Density-matrix bounds for ClPP as the P1–P2 bond stretches, (7e, 6o)

The model geometry is Cs, with these bond lengths in Å: P1–P2 2.00; P2–Cl 2.09. Angle: Cl–P2–P1 106°. From there P1–P2 is set to r = 1.7, 2, 2.4, 2.9, 3.4, 4 and 5 Å, the pieces moving rigidly. At each point H is the Coulomb Hamiltonian of 7 electrons in the 6 natural orbitals of a ²A′ CASSCF/cc-pVDZ solution, with 20 inner orbitals (16 a′, 4 a″) kept full. This finite model is defined by its integrals in double precision, and its lower bounds say nothing about the continuum.

Orbitals at 2 Å (Cs labels; main atomic weights):
1 (a′): mainly s; P1 3s 76%, P2 3p 14%
2 (a′): σ(P1–P2); P1 3p 54%, P2 3p 39%
3 (a″): π(P1–P2); P1 3p 50%, P2 3p 47%
4 (a′): P1 3p
5 (a″): π*(P1–P2); P1 3p 49%, P2 3p 48%
6 (a′): σ*(P1–P2); P1 3p 41%, P2 3p 31%

E(r) is H's lowest doublet eigenvalue, in millihartree (mEh) from −1140.962 hartree. The correlation energy will mean its depth below Φ, the high-spin determinant of these orbitals with most weight in that state. How do the lower bounds hold up along this path, and what do they prove about its shape?

Energy bounds are rounded outwards (lower ones down, upper ones up). The gaps and percentages that follow come from the printed numbers, and are rounded up where marked ≤.

⟨H⟩ is linear in the one- and two-electron density matrices (the moments), so its minimum under conditions that every state obeys is a lower bound, here certified in interval arithmetic. The minimizing moments are called the optimum. With annihilators a, occupations n = a†a and their total N, ⟨B†B⟩ ≥ 0 for any linear combination B of monomials aa (D), a†a† (Q) or a†a (G). For aaa (T1) or a†aa (T2), the three-electron terms cancel in ⟨B†B + BB†⟩ ≥ 0. With S_z = S = 1/2, the sum rules are ⟨X(N↑ − 4)⟩ = ⟨X(N↓ − 3)⟩ = ⟨XS₊⟩ = 0 for X = 1 or a†a.

Full CI gives the trial state Ψ (²A′), which is numerically exact, so the gaps below are the lower bounds' own slack.
r | natural occupations | weight of Φ | correlation energy | E ≤
1.7 Å | 1.99 1.98 1.95 1.00 0.06 0.02 | 0.96 | 37.6 | 32.070
2 Å | 1.99 1.97 1.89 1.00 0.12 0.03 | 0.92 | 52.6 | −52.800
2.4 Å | 1.99 1.93 1.70 1.00 0.30 0.07 | 0.79 | 87.2 | −35.902
2.9 Å | 2.00 1.74 1.33 1.00 0.67 0.26 | 0.49 | 149 | 0.713
3.4 Å | 2.00 1.43 1.12 1.00 0.88 0.58 | 0.27 | 219 | 14.082
4 Å | 2.00 1.19 1.04 1.00 0.96 0.81 | 0.18 | 283 | 17.638
5 Å | 2.00 1.05 1.01 1.00 0.99 0.95 | 0.14 | 345 | 18.600
At 2.9 Å, 3.4 Å, 4 Å and 5 Å, Φ is a poor reference. It may lie well above the Hartree–Fock determinant, which would make the relative gaps there look smaller.

Lower bounds, with each gap as a share of the correlation energy:
r | DQ | DQG | DQG+T1 | DQG+T1+T2
1.7 Å | −66.8 (263%) | 27.86 (11%) | 31.019 (2.8%) | 32.013 (0.15%)
2 Å | −168.1 (219%) | −57.57 (9.1%) | −54.643 (3.5%) | −52.932 (0.25%)
2.4 Å | −231.8 (225%) | −42.06 (7.1%) | −38.90 (3.4%) | −36.307 (0.46%)
2.9 Å | −312 (210%) | −4.37 (3.4%) | −1.36 (1.4%) | 0.413 (0.20%)
3.4 Å | −370 (175%) | 11.32 (1.3%) | 13.566 (0.24%) | 14.014 (0.031%)
4 Å | −411 (151%) | 16.938 (0.25%) | 17.572 (0.023%) | 17.633 (0.0018%)
5 Å | −459 (138%) | 18.551 (0.014%) | 18.597 (0.00087%) | 18.599 (≤ 0.00029%)
mean seconds | 0.08 | 0.1 | 0.3 | 1.7

Next is the DQG optimum, uncertified. An eigenvalue is the least value of a condition's mean square over B with coefficients of norm 1 (– if above −10⁻⁵).
r | DQG gap | largest difference from Ψ's occupations | T1 eigenvalue | T2 eigenvalue | gap closed by T1
1.7 Å | 4.21 | 0.0072 | −0.0066 | −0.011 | 75%
2 Å | 4.77 | 0.013 | −0.0056 | −0.0089 | 61%
2.4 Å | 6.158 | 0.013 | −0.012 | −0.018 | 51%
2.9 Å | 5.083 | 0.047 | −0.024 | −0.035 | 59%
3.4 Å | 2.762 | 0.043 | −0.041 | −0.066 | 81%
4 Å | 0.700 | 0.033 | −0.039 | −0.056 | 91%
5 Å | 0.049 | 0.0091 | −0.066 | −0.12 | 94%

At 2 Å, Ψ has the leading weights |222100⟩ 0.919, |220120⟩ 0.041, |221110⟩ 0.013 (digits are occupations of that point's natural orbitals, in order). The DQG optimum violates T1, for example on orbitals 2 [σ(P1–P2)] and 4 [P1 3p]. For B = a₄↓a₄↑a₂↓ (braces are anticommutators), {B†, B} = n₂↓n₄↑n₄↓ + (1−n₂↓)(1−n₄↑)(1−n₄↓) = 1 − n₂↓ − n₄↑ − n₄↓ + n₂↓n₄↑ + n₂↓n₄↓ + n₄↑n₄↓ has the mean 0.0003 in Ψ, but −0.0017 in that optimum. Alone, this inequality gains next to nothing.

That optimum also violates T2, for example on orbitals 2 [σ(P1–P2)], 3 [π(P1–P2)], 4 [P1 3p], 5 [π*(P1–P2)] and 6 [σ*(P1–P2)]. Take B₁ = a†₃↑a₆↓a₄↓ and B₂ = a†₅↑a₄↓a₂↓.
rounded mean of | Ψ | DQG
{B₁†, B₁} = (1−n₃↑)n₄↓n₆↓ + n₃↑(1−n₄↓)(1−n₆↓) = n₃↑ − n₃↑n₄↓ − n₃↑n₆↓ + n₄↓n₆↓ | 0.9279 | 0.9238
{B₂†, B₂} = n₂↓n₄↓(1−n₅↑) + (1−n₂↓)(1−n₄↓)n₅↑ | 0.0069 | 0.0036
{B₁†, B₂} = −[n₄↓ + (1−n₄↓)]a†₅↑a†₆↓a₃↑a₂↓ = −a†₅↑a†₆↓a₃↑a₂↓ | −0.0606 | −0.0689
In the last column the cross term's size exceeds the Cauchy–Schwarz limit √(0.9238×0.0036) = 0.0577. For B = B₁ + 10B₂, ⟨B†B + BB†⟩ = 0.9238 + 100×0.0036 − 20×0.0689 = −0.0942, against 0.4059 in Ψ. Alone, this 2×2 block gains next to nothing.

At 2.4 Å, where the DQG gap is largest in mEh, Ψ has the leading weights |222100⟩ 0.785, |220120⟩ 0.100, |221110⟩ 0.060. The DQG optimum violates T2, for example on orbitals 2 [σ(P1–P2)], 5 [π*(P1–P2)] and 6 [σ*(P1–P2)]. Take B₁ = a†₅↑a₆↓a₂↑ and B₂ = a†₅↓a₆↓a₂↓.
rounded mean of | Ψ | DQG
{B₁†, B₁} = n₂↑(1−n₅↑)n₆↓ + (1−n₂↑)n₅↑(1−n₆↓) = n₅↑ − n₂↑n₅↑ + n₂↑n₆↓ − n₅↑n₆↓ | 0.006 | 0.002
{B₂†, B₂} = n₂↓(1−n₅↓)n₆↓ + (1−n₂↓)n₅↓(1−n₆↓) | 0.008 | 0.001
{B₁†, B₂} = −[n₆↓ + (1−n₆↓)]a†₂↑a†₅↓a₅↑a₂↓ = −a†₂↑a†₅↓a₅↑a₂↓ | −0.004 | −0.006
In the last column the cross term's size exceeds the Cauchy–Schwarz limit √(0.002×0.001) = 0.001. For B = B₁ + B₂, ⟨B†B + BB†⟩ = 0.002 + 0.001 − 2×0.006 = −0.009, against 0.006 in Ψ. Alone, this 2×2 block gives E ≥ −41.99, closing 1.1% of the gap.

That optimum also violates T1, for example on orbitals 1 [mainly s], 3 [π(P1–P2)] and 5 [π*(P1–P2)]. Take B₁ = a₃↓a₁↓a₁↑ and B₂ = a₅↓a₅↑a₃↓.
rounded mean of | Ψ | DQG
{B₁†, B₁} = n₁↑n₁↓n₃↓ + (1−n₁↑)(1−n₁↓)(1−n₃↓) = 1 − n₁↑ − n₁↓ − n₃↓ + n₁↑n₁↓ + n₁↑n₃↓ + n₁↓n₃↓ | 0.8254 | 0.8207
{B₂†, B₂} = n₃↓n₅↑n₅↓ + (1−n₃↓)(1−n₅↑)(1−n₅↓) | 0.0023 | −0.0007
{B₁†, B₂} = [n₃↓ + (1−n₃↓)]a†₁↑a†₁↓a₅↓a₅↑ = a†₁↑a†₁↓a₅↓a₅↑ | −0.0364 | −0.0489
The last column's −0.0007 for B₂ is already impossible, and the cross term makes it worse. For B = B₁ + 10B₂, ⟨B†B + BB†⟩ = 0.8207 − 100×0.0007 − 20×0.0489 = −0.2273, against 0.3274 in Ψ. Alone, this 2×2 block gives E ≥ −42.00, closing 1.0% of the gap.

At 5 Å, Ψ has the leading weights |211111⟩ 0.166, |222100⟩ 0.136, |220120⟩ 0.133. The DQG optimum violates T1, for example on orbitals 2 [σ(P1–P2)], 3 [π(P1–P2)], 5 [π*(P1–P2)] and 6 [σ*(P1–P2)]. Take B₁ = a₆↓a₆↑a₃↑ and B₂ = a₆↑a₅↑a₂↓.
rounded mean of | Ψ | DQG
{B₁†, B₁} = n₃↑n₆↑n₆↓ + (1−n₃↑)(1−n₆↑)(1−n₆↓) = 1 − n₃↑ − n₆↑ − n₆↓ + n₃↑n₆↑ + n₃↑n₆↓ + n₆↑n₆↓ | 0.330 | 0.421
{B₂†, B₂} = n₂↓n₅↑n₆↑ + (1−n₂↓)(1−n₅↑)(1−n₆↑) | 0.055 | 0.024
{B₁†, B₂} = −[n₆↑ + (1−n₆↑)]a†₃↑a†₆↓a₅↑a₂↓ = −a†₃↑a†₆↓a₅↑a₂↓ | −0.111 | −0.137
In the last column the cross term's size exceeds the Cauchy–Schwarz limit √(0.421×0.024) = 0.101. For B = B₁ + 3B₂, ⟨B†B + BB†⟩ = 0.421 + 9×0.024 − 6×0.137 = −0.185, against 0.159 in Ψ. Alone, this 2×2 block gains next to nothing.

One point's lower bound and another's upper bound enclose E(5 Å) − E(2 Å), which the trial energies put at 71.4.
conditions | at least | at most | width over that
DQG | 18.551 − (−52.800) = 71.351 | 18.600 − (−57.57) = 76.17 | 6.7%
DQG+T1 | 18.597 − (−52.800) = 71.397 | 18.600 − (−54.643) = 73.243 | 2.6%
DQG+T1+T2 | 18.599 − (−52.800) = 71.399 | 18.600 − (−52.932) = 71.532 | 0.19%
DQG proves that 2 Å is the lowest of these points in this orbital space, whereas DQ cannot rule out 1.7 Å, 2.4 Å, 2.9 Å, 3.4 Å, 4 Å or 5 Å.